The vertical singlet–triplet gap of AsCl, by partitioning

AsCl has a bond of 2.17 Å, with z pointing from As to Cl. Ĥ is the Coulomb Hamiltonian of 12 electrons (38 more are frozen) in 8 orbitals: 10σ² 11σ² 12σ² 5π⁴ 6π² of Hartree–Fock (ROHF) in cc-pVTZ, and the virtual combination closest to the STO-3G space. Its rounded integrals define a finite-basis problem, not the continuum one. Energies are in mEh, with totals counted from E(ROHF) = −2693.779 Eh. The spin-averaged Fock levels are 10σ −1095 (89% on Cl), 11σ −734 (75% on As), 12σ −481, 5π −481, 6π −162 (96% on As) and 13σ 192 (69% on As). Percentages are uncertified weights of orbitals on atoms and, below, of vectors in excitations i → a of the ROHF determinant (only the largest are listed). The active orbitals are then relaxed to minimize the mean energy of the two states below (CASSCF), and keep their names.

Bound G = E(triplet) − E(singlet) between the lowest states of each spin in these orbitals (labels in C₂v), from growing sets of perturbatively selected configurations. Bounds are rounded outwards. Widths are taken from the printed bounds; other table entries, intermediate steps and diagnostics use unrounded values.

As an exception, the bounds on G come from the printed bounds on the two energies. The Ritz bound U is rounded up.

Each set starts from the heaviest configuration in its spin's lowest state, as found by an untimed diagonalization. The kept configurations give a Ritz bound U, with residual r. Replacing Ĥ's block among the others by anything smaller gives a lower bound, as a small Schur complement. Two choices are a flat floor q, and a scaled diagonal U + κ(D − U), with D each configuration's mean energy. The best q and κ are found from that whole block, and proved by Cholesky factorizations. For small r, the scaled bound is usually about U − e₂/κ, where e₂ = Σr²/(D − U) is the second-order correction.

The singlet (104 ¹A₁ states) starts from another filling of 6π². Left outside is a state that is 94% other fillings of 6π², too low for a useful κ. With a residual norm of 172.61 and q = 30, the flat bound is 47.18 − √(17.18² + 172.61²) ≈ −126.3.
kept | ms | U | ‖r‖ | q | flat bound | e₂ | κ | scaled bound | state that limits κ
1 | 2 | 64.4 | 173 | 30 | −126.3 | – | – | – | 94% other fillings of 6π²
3 | 2 | 36.5 | 125 | 216 | −47.9 | 16.2 | 0.47 | 0.3 | 65% 5π → 6π
8 | 2 | 28.1 | 93.1 | 260 | −16.9 | 8.64 | 0.54 | 10.4 | 40% 5π² → 6π²
15 | 2 | 22.8 | 72.9 | 489 | 11.1 | 3.94 | 0.55 | 15.4 | 44% 12σ 5π² → 6π² 13σ
27 | 2 | 20.0 | 37.2 | 490 | 16.4 | 1.21 | 0.66 | 18.0 | 37% 12σ 5π² → 6π² 13σ
47 | 3 | 18.79 | 12.5 | 490 | 18.41 | 0.0946 | 0.68 | 18.64 | 46% 12σ² → 6π²
With 27 kept, the scaled bound is 0.69 under the uncertified 18.691, and the flat one 2.3. Plain U − e₂ is no bound: with 3 kept it gives 20.3, above that 18.691.

The triplet (96 ³A₂ states) starts from ROHF's occupations. Its largest second-order terms are 9.82 (12σ² → 13σ²), 5.55 (12σ 5π → 6π 13σ) and 2.92 (11σ² → 13σ²). With a residual norm of 148.26 and q = 199, the flat bound is 100.57 − √(98.43² + 148.26²) ≈ −77.4.
kept | ms | U | ‖r‖ | q | flat bound | e₂ | κ | scaled bound | state that limits κ
1 | 2 | 2.2 | 148 | 199 | −77.4 | 23.6 | 0.54 | −38.1 | 58% 5π → 6π
5 | 2 | −9.4 | 101 | 202 | −51.3 | 10.2 | 0.56 | −27.4 | 54% 5π → 6π
8 | 2 | −11.3 | 94.4 | 248 | −43.8 | 8.49 | 0.57 | −26.8 | 44% 5π² → 6π²
14 | 2 | −15.5 | 71.4 | 344 | −29.7 | 4.21 | 0.58 | −22.9 | 43% 5π² → 6π²
25 | 2 | −18.3 | 40.8 | 558 | −21.5 | 1.44 | 0.66 | −20.6 | 40% 11σ 5π² → 6π² 13σ
45 | 3 | −19.36 | 24.3 | 561 | −20.71 | 0.430 | 0.66 | −20.14 | 42% 11σ 5π² → 6π² 13σ
With 25 kept, the scaled bound is 0.84 under the uncertified −19.759, and the flat one 1.7. Plain U − e₂ is no bound: with 5 kept it gives −19.6, above that −19.759. Ignoring the signs outside the kept 25, as Gershgorin's discs do, would cut κ from 0.66 to 0.23.

Factorizations show that no other symmetry of either spin in this space falls below its bound. Row by row, with the better lower bound, G lies in [−102.5, 128.5], [−63.9, −9.7], [−54.9, −21.7], [−45.7, −30.9], [−40.6, −36.3] and [−38.93, −38.00]. The last is [−1.060, −1.034] eV, with a width of 2.4% of the uncertified |G| = 38.45 mEh. In this space the triplet is lower, as row 2 is the first to show.

Varying As–Cl, with new orbitals and about 45% kept:
As–Cl | singlet | energy | triplet | energy | G
1.90 Å | ¹A₁, 98% other fillings of 6π² | [51.812, 51.899] | ³A₂, 98% ROHF's occupations | [16.08, 16.30] | [−35.819, −35.512]
2.17 Å | ¹A₁, 96% other fillings of 6π² | [18.64, 18.79] | ³A₂, 97% ROHF's occupations | [−20.14, −19.36] | [−38.93, −38.00]
2.50 Å | ¹A₁, 94% other fillings of 6π² | [37.297, 37.348] | ³A₂, 95% ROHF's occupations | [−4.10, −3.70] | [−41.448, −40.997]
2.90 Å | ¹A₁, 88% other fillings of 6π² | [75.31, 75.43] | ³A₂, 86% ROHF's occupations | [30.166, 30.226] | [−45.264, −45.084]
3.50 Å | ¹A₁, 66% other fillings of 6π² | [113.18, 113.45] | ³A₂, 51% ROHF's occupations | [57.899, 57.918] | [−55.551, −55.262]

So G falls at each step from 1.90 Å to 3.50 Å.